Random isotopes in a harmonic ladder with unequal legs: the zero-point energy

Atoms of mass 1 on the infinite ladder with unequal legs (one leg of A sites and one of B sites) have one displacement x each. An A site (1/2 of all) has 2 AA bonds and 1 rung bond, and a B site has 2 BB bonds and 1 rung bond. A bond costs ½K(x_i − x_j)², with K = 2 (AA), 1 (BB) and 2 (rung), and each site has a tether x². Independently, with probability 1/4, each B atom has its mass multiplied by 1/9.
Bound the quantum ground-state energy per atom, e, with ħ = 1.

Bounds and ranges, including those in percent, are rounded outwards (lower ends down, upper ends up). Gaps and other percentages come from the printed bounds.

Let ξ = 1 or 9 be the factor on a B atom's inverse mass, so that ξ_k = ⟨ξᵏ⟩ = 3, 21, 183, 1641. With D the force-constant matrix in mass-weighted coordinates, e = ½ tr √D per atom. This is 1.286029 to 1.286030 if every ξ = 1, and 2.492850 to 2.492851 if every ξ = 9. It is jointly concave in the ξ's and, as a trace norm, jointly convex in their square roots. By Jensen's inequality, the uniform crystal with ξ = 3 gives e ≤ 1.727, and that with ξ = 9/4 = ⟨√ξ⟩² gives e ≥ 1.586. With Φ the force constants, D has the spectrum of D′ = √Φ M⁻¹ √Φ, which is linear in the ξ's. Raising one ξ lowers D′^(−1/2), and with it the slope of e in any other, so e is also concave in the probability. Two pure domains thus give e ≥ 3/4 × 1.286029 + 1/4 × 2.492850 ≥ 1.587.

At most μ₀ = 1 mode per atom can have ω > 0. The moments μ_k = tr Dᵏ per atom are sums over closed walks on the atoms. Staying has the weight 8/m on A and 6/m on B, and stepping along a bond −K/m. Using one B atom j times brings a factor ξ_j:
μ₁ = 4 + 3ξ₁ = 13
μ₂ = 36 + 4ξ₁ + 18ξ₂ + ξ₁² = 435
μ₃ = 352 + 48ξ₁ + 36ξ₂ + 108ξ₃ + 18ξ₁ξ₂ = 22150
μ₄ = 3632 + 576ξ₁ + 400ξ₂ + 32ξ₁² + 288ξ₃ + 16ξ₁ξ₂ + 648ξ₄ + 144ξ₁ξ₃ + 73ξ₂² + 2ξ₁²ξ₂ = 1242755

Now 2e sums ω over the modes, and μ_k sums ω²ᵏ. By Hölder's inequality, e ≤ ½√(μ₀μ₁) ≤ 1.8028 and e ≥ ½√(μ₁³/μ₂) ≥ 1.1236. Polynomials that are nonnegative for ω ≥ 0 and have no odd power beyond ω, summed over the modes, do better:
(ω − 3)²(ω − 7)²(ω² + 20ω + 121) = ω⁶ − 137ω⁴ + 9223ω² − 42000ω + 53361 ≥ 0, so 84000e ≤ 53361μ₀ + 9223μ₁ − 137μ₂ + μ₃, or e ≤ 1.6169.
ω(ω − 3)²(ω − 8)²(145ω³ + 3190ω² + 23929ω + 63888) = 145ω⁸ − 21746ω⁶ + 1037665ω⁴ − 19949760ω² + 36799488ω ≥ 0, so 73598976e ≥ 19949760μ₁ − 1037665μ₂ + 21746μ₃ − 145μ₄, or e ≥ 1.4869.

Such polynomials with n double roots need the moments up to μ_2n, and the best roots are Gauss nodes. The moments are exact, from an expansion in the fluctuations of ξ with the listed number of terms.
n | μ_2n/μ_(2n−1) | terms | e ≥ | e ≤ | gap/upper bound | seconds from n − 1 to n
2 | 56.1 | 198 | 1.510 | 1.609 | 6.2% | 0.003
3 | 58.4 | 585 | 1.549 | 1.598 | 3.1% | 0.004
4 | 59.6 | 1518 | 1.5712 | 1.5905 | 1.2% | 0.007
5 | 60.8 | 3618 | 1.5824 | 1.5895 | 0.45% | 0.01
6 | 61.8 | 8218 | 1.5843 | 1.5890 | 0.30% | 0.02
8 | 63.6 | 38488 | 1.58810 | 1.58867 | 0.036% | 0.1
10 | 64.9 | 167760 | 1.588547 | 1.588633 | 0.0054% | 0.5
12 | 65.8 | 703736 | 1.588611 | 1.588629 | 0.0011% | 2
13 | 66.2 | 1428792 | 1.588619 | 1.588628 | 0.00057% | 4
In all, 1.588619 ≤ e ≤ 1.588628.

The random mixture lies 0.055% to 0.057% above two pure domains, so zero-point motion strictly favours demixing. At other probabilities, with n = 13:
probability | μ₁ | μ₂ | e ≥ | e ≤ | excess over domains
0.1 | 9.4 | 208.44 | 1.407133 | 1.407140 | 0.029% to 0.031%
0.5 | 19 | 819 | 1.890626 | 1.890635 | 0.062% to 0.064%
0.75 | 25 | 1211 | 2.192036 | 2.192044 | 0.040% to 0.042%
0.9 | 28.6 | 1450.04 | 2.372595 | 2.372601 | 0.017% to 0.019%